Handy–Bessis bounds for the potential 3/r + 0.25r (two dimensions, ℓ = 1)

A particle in two dimensions has H = p² + V(r), with V = 3/r + 0.25r and ħ = 2m = 1. Its angular momentum is ℓ = 1. Bound the lowest level of this sector, E₀.

Bounds, including derived ones, are rounded outwards (lower ones down, upper ones up). Widths and widening factors come from the printed numbers.

The reduced radial function u obeys −u″ + Uu = Eu, with U = 0.75r⁻² + 3r⁻¹ + 0.25r, and vanishes at the origin like r^(3/2). The lowest state has no node, so μₜ = ∫rᵗ Gu dr, with G = r^(3/2), are the moments of a positive measure. For a test function Gh, (H − E)Gh = GR with
  R = −h″ − 3r⁻¹h′ + (0.25r + 3r⁻¹ − E)h.
At E = E₀, ∫GRu dr = 0. Taking h = rᵗ gives
  0.25μₜ₊₁ − Eμₜ + 3μₜ₋₁ − t(t + 2)μₜ₋₂ = 0
With μ₀ = 1, in terms of E and μ₁,
  μ₋₁ = (4E − μ₁)/12
  μ₂ = −12 + 4E − μ₁ + 4Eμ₁
  μ₃ = 32 − 48E + 16E² − 12μ₁ − 4Eμ₁ + 16E²μ₁
  μ₄ = 144 + 80E − 192E² + 64E³ + 72μ₁ − 96Eμ₁ − 16E²μ₁ + 64E³μ₁
  μ₅ = −1536 + 1536E + 128E² − 768E³ + 256E⁴ + 48μ₁ + 720Eμ₁ − 576E²μ₁ − 64E³μ₁ + 256E⁴μ₁

Their Hankel matrix must be positive, also when weighted by r⁻¹. For instance,
  μ₂ − μ₁² = −12 + 4E − μ₁ + 4Eμ₁ − μ₁² ≥ 0
  μ₁μ₃ − μ₂² = −144 + 96E − 16E² + 8μ₁ + 56Eμ₁ − 16E²μ₁ − 13μ₁² + 4Eμ₁² ≥ 0
Where that fails, some h has R > 0, which the integral above forbids at E₀. At E = 1.9,
  h = r³ − 200r + 1300
  h′ = 3r² − 200
  h″ = 6r
  R = 0.25r⁴ − 1.9r³ − 47r² + 690r − 3070 + 4500r⁻¹
R is positive for r > 0, with minimum 5.1 at r ≈ 3.90. As h > 0 too, the local energy E + R/h exceeds E, and E₀ > 1.9 (Barta).
At E = 2.3,
  h = r⁵ + 3000r⁴ − 90000r³ + 900000r² − 2940000r − 300000
  h′ = 5r⁴ + 12000r³ − 270000r² + 1800000r − 2940000
  h″ = 20r³ + 36000r² − 540000r + 1800000
  R = 0.25r⁶ + 747.7r⁵ − 29397r⁴ + 440965r³ − 3147000r² + 10737000r − 15330000 + 7920000r⁻¹
R is positive for r > 0, with minimum 22000 at r ≈ 6.94. Here h changes sign at r ≈ 7.94. Kept only where h < 0, so that hR < 0, the test function is a trial state of energy below E, so E₀ < 2.3.
The table has the best bounds found as more moments are used, each with an exactly checked h. Diagonalization guides the search for E. The interval's width is relative to the first excitation energy in this sector, E₁ − E₀ ≈ 0.485.

moments up to | matrix size | E₀ | width | seconds
r² | 2 | ≥ 1.73 | — | 0.02
r⁴ | 3 | ≥ 1.94 | — | 0.02
r⁶ | 4 | [2.01, 2.21] | 0.41 | 0.03
r⁸ | 5 | [2.020, 2.082] | 0.13 | 0.03
r¹⁰ | 6 | [2.0597, 2.074] | 0.029 | 0.04
r¹² | 7 | [2.0634, 2.0671] | 0.0076 | 0.04
r¹⁴ | 8 | [2.0634, 2.06444] | 0.0021 | 0.05
r¹⁶ | 9 | [2.06404, 2.064178] | 2.8×10⁻⁴ | 0.06
r²⁰ | 11 | [2.0641390, 2.0641438] | 9.9×10⁻⁶ | 0.08
r²⁴ | 13 | [2.06414090, 2.06414108] | 3.7×10⁻⁷ | 0.1
r²⁸ | 15 | [2.064140982, 2.064140988] | 1.2×10⁻⁸ | 0.2

With moments up to r¹⁰: leaving out the matrix weighted by r⁻¹ widens the interval to [2.052, 2.074], by a factor of 1.5. Any positive factor may multiply both the measure and the test function, which changes the recursion. With moments up to r¹⁰, and factors scaled to the diagonalized state's size:

factor | E₀ | width
exp(−0.2r) | [2.0628, 2.0689] | 0.013
exp(−0.5r) | [2.0624, 2.06452] | 0.0044
exp(−r) | [2.0634, 2.06429] | 0.0018

With the factor exp(−r),
  R = −h″ + (2 − 3r⁻¹)h′ + (0.25r − 1 + 6r⁻¹ − E)h
  0.25μₜ₊₁ − [1 + E]μₜ + 2(t + 3)μₜ₋₁ − t(t + 2)μₜ₋₂ = 0
At E = 2.063,
  h = r⁷ − 20r⁶ + 100r⁵ − 15r⁴ + 740r³ + 2100r² + 1295r + 1444
  h′ = 7r⁶ − 120r⁵ + 500r⁴ − 60r³ + 2220r² + 4200r + 1295
  h″ = 42r⁵ − 600r⁴ + 2000r³ − 180r² + 4440r + 4200
  R = 0.25r⁸ − 8.063r⁷ + 106.26r⁶ − 733.05r⁵ + 2790.945r⁴ − 5451.62r³ + 3131.45r² + 6294.415r − 10862.972 + 4779r⁻¹
R is positive for r > 0, with minimum 2.0 at r ≈ 2.78. Also h > 0, so E₀ > 2.063.
At E = 2.074,
  h = r⁵ − 10r⁴ + 6r³ − 40r² − 40r
  h′ = 5r⁴ − 40r³ + 18r² − 80r − 40
  h″ = 20r³ − 120r² + 36r − 80
  R = 0.25r⁶ − 5.574r⁵ + 48.24r⁴ − 203.444r³ + 424.96r² − 367.04r + 120r⁻¹
R is positive for r > 0, with minimum 3.6 at r ≈ 1.45. Here h changes sign at r ≈ 9.85, so E₀ < 2.074.

moments up to | E₀ with this factor | width | seconds
r² | ≥ 1.70 | — | 0.02
r⁴ | [2.027, 2.54] | 1.1 | 0.03
r⁶ | [2.031, 2.071] | 0.082 | 0.03
r⁸ | [2.0632, 2.071] | 0.016 | 0.04
r¹⁰ | [2.0634, 2.06429] | 0.0018 | 0.05
r¹² | [2.064118, 2.06422] | 2.1×10⁻⁴ | 0.05
r¹⁴ | [2.064133, 2.0641439] | 2.2×10⁻⁵ | 0.05
r¹⁶ | [2.06414067, 2.0641416] | 1.9×10⁻⁶ | 0.06
r²⁰ | [2.064140974, 2.064140987] | 2.7×10⁻⁸ | 0.09

Together, these bounds put E₀ in [2.064140982, 2.064140987].

Perturbation theory about the Coulomb potential −1.5/r, whose lowest state is r^(3/2) exp(−0.5r), multiplies that state by 1 + h₁ + h₂ + …, with
  h₁ = 1.5r − 0.125r²
  h₂ = (348r² − 64r³ + 3r⁴)/384
Its partial sums, of the terms as rounded, compare with the best bounds on E₀ as follows.

order | energy term | sum | (sum − nearer bound)/(E₁ − E₀)
0 and 1 | 2.25 | 2.250 | 0.38
2 | −0.5 | 1.750 | −0.65
3 | 0.875 | 2.625 | 1.2
4 | −127/64 ≈ −1.984 | 0.641 | −2.9
5 | 1393/128 ≈ 10.883 | 11.524 | 20

Let E* be the lowest level for ℓ = 2. With test functions r^(5/2) exp(−r) h,
  R = −h″ + (2 − 5r⁻¹)h′ + (0.25r − 1 + 8r⁻¹ − E)h
  0.25μₜ₊₁ − [1 + E]μₜ + 2(t + 4)μₜ₋₁ − t(t + 4)μₜ₋₂ = 0
  μ₋₁ = (4 + 4E − μ₁)/32
  μ₂ = −37.5 + 2.5E + 3.375μ₁ + 4Eμ₁
  μ₃ = −102 − 140E + 10E² − 34.5μ₁ + 29.5Eμ₁ + 16E²μ₁
At E = 2.21,
  h = r⁵ − 40r⁴ + 450r³ − 500r² + 500r + 1400
  h′ = 5r⁴ − 160r³ + 1350r² − 1000r + 500
  h″ = 20r³ − 480r² + 2700r − 1000
  R = 0.25r⁶ − 13.21r⁵ + 258.9r⁴ − 2254.5r³ + 9310r² − 16705r + 6506 + 8700r⁻¹
R is positive for r > 0, with minimum 67 at r ≈ 2.55. Also h > 0, so E* > 2.21.
At E = 2.25,
  h = r⁵ + 100r⁴ − 1500r³ + 4200r² − 8700r + 4730
  h′ = 5r⁴ + 400r³ − 4500r² + 8400r − 8700
  h″ = 20r³ + 1200r² − 9000r + 8400
  R = 0.25r⁶ + 21.75r⁵ − 682r⁴ + 7480r³ − 40025r² + 111357.5r − 152772.5 + 81340r⁻¹
R is positive for r > 0, with minimum 10 at r ≈ 4.12. Here h changes sign at r ≈ 0.743 and 10.6, so E* < 2.25.
Moments up to r²⁰ put E* in [2.239733886, 2.239733899], and E* − E₀ in [0.175592899, 0.175592917].